An electron in a layer with a Coulomb-like wall potential and an electric field: Temple and Lehmann bounds

In effective atomic units, H = −½ d²/dz² − 0.5/z + ½z acts in the 1D continuum region 0 < z < 3, with ψ = 0 on both walls. The electric force is 0.5, towards the left wall. Enclose E, the lowest level.

Bounds, including intermediate ones, are rounded outwards (lower ones down, upper ones up). Gaps and percentages come from the printed numbers.

If E < ρ ≤ E₂, the second level, then (H − E)(H − ρ) ≥ 0. That gives Temple's E ≥ ⟨H⟩ − variance/(ρ − ⟨H⟩) whenever ⟨H⟩ < ρ. The term ½z is at least 0. Removing the wall at z = 3 lowers every level, to the Coulomb level n = 2, so E₂ ≥ −0.5²/(2·2²) = −0.03125. A share 0.24 of the kinetic energy holds −0.5/z above its level n = 1, −0.125/0.24. The other 0.76 sees the empty cavity, whose second level exceeds 2.193, so E₂ ≥ 0.76·2.193 − 0.125/0.24 ≥ 1.145. The tangent 0.5/z ≤ (3/32)/z² + 2/3 turns the empty cavity's Bessel order 1/2 into 1/4. That function's second positive zero exceeds 5.906, so E₂ ≥ 5.906²/18 − 2/3 ≥ 1.271. Rounding down, take ρ = 1.2.

Put z = 3x and write ψ = f(x). On 0 < x < 1,
  Hf = [−x f″ − (3 − 27x²)f]/(18x).
The measure is dx, and f needs f(0) = 0 and f(1) = 0. The first three basis functions are
  f₁ = x − x²,  Hf₁ = −1/18 + (1/6)x + (3/2)x² − (3/2)x³
  f₂ = x² − x³,  Hf₂ = −1/9 + (1/6)x + (1/6)x² + (3/2)x³ − (3/2)x⁴
  f₃ = x³ − x⁴,  Hf₃ = −(1/3)x + ½x² + (1/6)x³ + (3/2)x⁴ − (3/2)x⁵
i, j | ⟨fᵢ, fⱼ⟩ | ⟨fᵢ, Hfⱼ⟩ | ⟨Hfᵢ, Hfⱼ⟩
1, 1 | 1/30 | 4/135 | 101/2835
1, 2 | 1/60 | 17/945 | 2713/90720
2, 2 | 1/105 | 41/3024 | 67/2160
1, 3 | 1/105 | 59/5040 | 17/720
2, 3 | 1/168 | 5/504 | 829/30240
3, 3 | 1/252 | 1/126 | 329/11880

Alone, f₁ has ⟨H⟩ = 8/9 ≈ 0.889 and variance 0.2787. Subtracting 0.2787/0.311 ≈ 0.896 gives E ≥ −0.007.
The 2×2 secular equation 126ε² − 427ε + 248 = 0 has roots 0.74425 and 2.6447 (rounded up), so E ≤ 0.74425. Lehmann's vector, which maximizes the Temple bound, is near
  f = 3f₁ − 2f₂ = 3x − 5x² + 2x³,
  Hf = 1/18 + (1/6)x + (25/6)x² − (15/2)x³ + 3x⁴,
with ⟨H⟩ = 397/522 ≈ 0.7605 and variance 0.04323. Subtracting 0.04323/0.4395 ≈ 0.0984 gives E ≥ 0.6621.
The 3×3 secular equation 864ε³ − 7824ε² + 17856ε − 9275 = 0 has roots 0.73947, 2.4931 and 5.8231 (rounded up), so E ≤ 0.73947. Lehmann's vector is near
  f = 4f₁ − 4f₂ + f₃ = 4x − 8x² + 5x³ − x⁴,
  Hf = 2/9 − (1/3)x + (35/6)x² − (71/6)x³ + (15/2)x⁴ − (3/2)x⁵,
with ⟨H⟩ = 520/699 ≈ 0.74392 and variance 0.023143. Subtracting 0.023143/0.45608 ≈ 0.05074 gives E ≥ 0.6931.

More polynomials close the gap, which is given relative to Δ = E₂ − E ≈ 1.70:
functions | Ritz upper | Temple with Ritz's vector | Lehmann lower | gap/Δ | seconds
1 | 0.89 | −0.01 | −0.01 | 0.53 | 0.001
2 | 0.745 | 0.621 | 0.668 | 0.045 | 0.002
3 | 0.740 | 0.672 | 0.693 | 0.028 | 0.003
4 | 0.7383 | 0.7227 | 0.7297 | 0.0051 | 0.004
6 | 0.738002 | 0.737960 | 0.737983 | 1.1e-5 | 0.007
8 | 0.738001333 | 0.738001247 | 0.738001300 | 1.9e-8 | 0.01

The lower bound that each floor gives, with three functions (the last is min Hψ/ψ for a polynomial with one node):
floor | ρ | Lehmann
free atom | −0.03125 | no bound
shared kinetic energy | 1.145 | 0.6868
inverse-square tangent | 1.271 | 0.7006
local energy | 2.43 | 0.7376
At ρ = 1.2, raising the lower bound from 0.693 to 0.738001300 closes 95.7% of the 3-function gap.

Local-energy bounds on the same level as the outer wall moves:
outer wall's z | lower | upper
2.1 | 0.9861 | 0.9862
2.7 | 0.7776 | 0.7777
3 | 0.7380 | 0.7381
3.9 | 0.7024 | 0.7025